A particle in a polyiamond of 31 triangles

·· ▼A ▲B ▼C ▲D ·· ▲E ▼F ··
▼G ▲H ▼I ▲J ▼K ▲L ▼M ▲N ▼O
▲P ▼Q ▲R ▼S ▲T ▼U ▲V ▼W ··
▼X ▲Y ▼Z ▲a ▼b ▲c ·· ·· ··
·· ▼d ·· ▼e ·· ·· ·· ·· ··

These equilateral triangles of side 1 are joined along their common edges. Bound the lowest eigenvalue λ₁ of the continuum −∇² with hard walls. How fast do the bounds converge?

Bounds are rounded outwards (lower ones down, upper ones up), and the tabulated levels μ are rounded down. Gaps and errors come from the printed numbers.

The area is 31√3/4, so Faber–Krahn gives λ₁ ≥ 1.353. Along the three lattice directions, chord lengths ℓ are at most (5, 4, 4) in H, I, J and T; (4, 4, 4) in Q, R and S; (5, 5, 3) in L. Each chord costs at least π²/ℓ², |∇ψ|² is 2/3 of the three squared derivatives' sum, and no triangle, listed or not, has a smaller Σ1/ℓ² than the first, so λ₁ ≥ (2π²/3)(1/25 + 1/16 + 1/16) ≥ 1.085.

Crouzeix–Raviart functions are linear on each triangle and match only at edge midpoints. Their lowest level μ obeys μu = 16u − 4s, where s sums u over the other edges of an edge's two triangles. By Collatz–Wielandt, the largest s/u for any positive u on the 36 inner edges bounds μ from below:

edge | u | s | s/u ≤
AB | 21 | 25 + 50 = 75 | 3.572
BC | 25 | 21 + 50 + 19 = 90 | 3.600
BI | 50 | 21 + 25 + 59 + 76 = 181 | 3.620
CD | 19 | 25 + 44 = 69 | 3.632
DK | 44 | 19 + 76 + 65 = 160 | 3.637
EF | 7 | 24 | 3.429
EM | 24 | 7 + 50 + 29 = 86 | 3.584
GH | 32 | 59 + 56 = 115 | 3.594
HI | 59 | 50 + 32 + 56 + 76 = 214 | 3.628
HQ | 56 | 32 + 59 + 40 + 71 = 202 | 3.608
IJ | 76 | 50 + 59 + 76 + 91 = 276 | 3.632
JK | 76 | 44 + 76 + 91 + 65 = 276 | 3.632
JS | 91 | 76 + 76 + 89 + 88 = 329 | 3.616
KL | 65 | 44 + 76 + 50 + 63 = 233 | 3.585
LM | 50 | 24 + 65 + 63 + 29 = 181 | 3.620
LU | 63 | 65 + 50 + 72 + 42 = 229 | 3.635
MN | 29 | 24 + 50 + 13 + 16 = 103 | 3.552
NO | 13 | 29 + 16 = 45 | 3.462
NW | 16 | 29 + 13 + 16 = 58 | 3.625
PQ | 40 | 56 + 18 + 71 = 145 | 3.625
PX | 18 | 40 + 24 = 64 | 3.556
QR | 71 | 56 + 40 + 89 + 73 = 258 | 3.634
RS | 89 | 91 + 71 + 73 + 88 = 323 | 3.630
RZ | 73 | 71 + 89 + 48 + 56 = 264 | 3.617
ST | 88 | 91 + 89 + 72 + 68 = 320 | 3.637
TU | 72 | 63 + 88 + 68 + 42 = 261 | 3.625
Tb | 68 | 88 + 72 + 52 + 33 = 245 | 3.603
UV | 42 | 63 + 72 + 16 = 151 | 3.596
VW | 16 | 16 + 42 = 58 | 3.625
XY | 24 | 18 + 48 + 20 = 86 | 3.584
YZ | 48 | 73 + 24 + 20 + 56 = 173 | 3.605
Yd | 20 | 24 + 48 = 72 | 3.600
Za | 56 | 73 + 48 + 52 + 30 = 203 | 3.625
ab | 52 | 68 + 56 + 30 + 33 = 187 | 3.597
ae | 30 | 56 + 52 = 108 | 3.600
bc | 33 | 68 + 52 = 120 | 3.637

So μ ≥ 16 − 4×40/11 = 16/11, from DK, ST and bc. Liu's bound 1/λ₁ ≤ 1/μ + (0.1893h)² allows for what such functions miss on triangles of side h. With h = 1 it gives λ₁ ≥ 1.382. From above, take a continuous piecewise linear ψ with these values on the lattice with h = 1/2, where dots lie on the wall:

     ·   ·   ·   ·   ·       ·   ·   ·
       ·   3   5   5   ·   ·   0   ·
 ·   ·   ·   9  11   8   ·   2   ·   ·   ·
   ·   4  11  16  16  11   7   4   1   ·
     ·  11  18  20  17  11   6   3   ·
   ·   8  16  20  18  12   6   3   ·
 ·   5  11  15  16  11   ·   ·   ·
   ·   5   8  10   8   4   ·
     ·   3   ·   3   ·   ·   ·
       ·   ·   ·   ·
         ·       ·

With Σψ² = 4733 and Σψψ′ = 12399 over neighbouring pairs, λ₁ ≤ 32(14199 − 12399)/(14199 + 12399) ≤ 2.166. On finer meshes, the same two methods give:

h | edges | μ | lower | upper | gap/upper | time
1/2 | 165 | 1.7593 | 1.7320 | 2.1546 | 20% | 10 ms
1/4 | 702 | 1.8580 | 1.8503 | 2.0104 | 8.0% | 30 ms
1/8 | 2892 | 1.89881 | 1.89679 | 1.96019 | 3.2% | 60 ms
1/16 | 11736 | 1.91574 | 1.91522 | 1.94114 | 1.3% | 0.6 s (also bounding λ₂ to λ₅)

Given λ₂ ≥ 4.06 from the last mesh, Lehmann–Goerisch with 3133 quartic functions narrows this to 1.92804 ≤ λ₁ ≤ 1.92816.

Against λ₁ ≈ 1.92810, halving h divides the lower bound's error by 2.52, 2.48 and 2.43 in turn, and the upper bound's by 2.75, 2.56 and 2.46. The widest corners are 300°, where ψ grows as r^(3/5), so the factor should tend to 2^(6/5) = 2.30 rather than 4.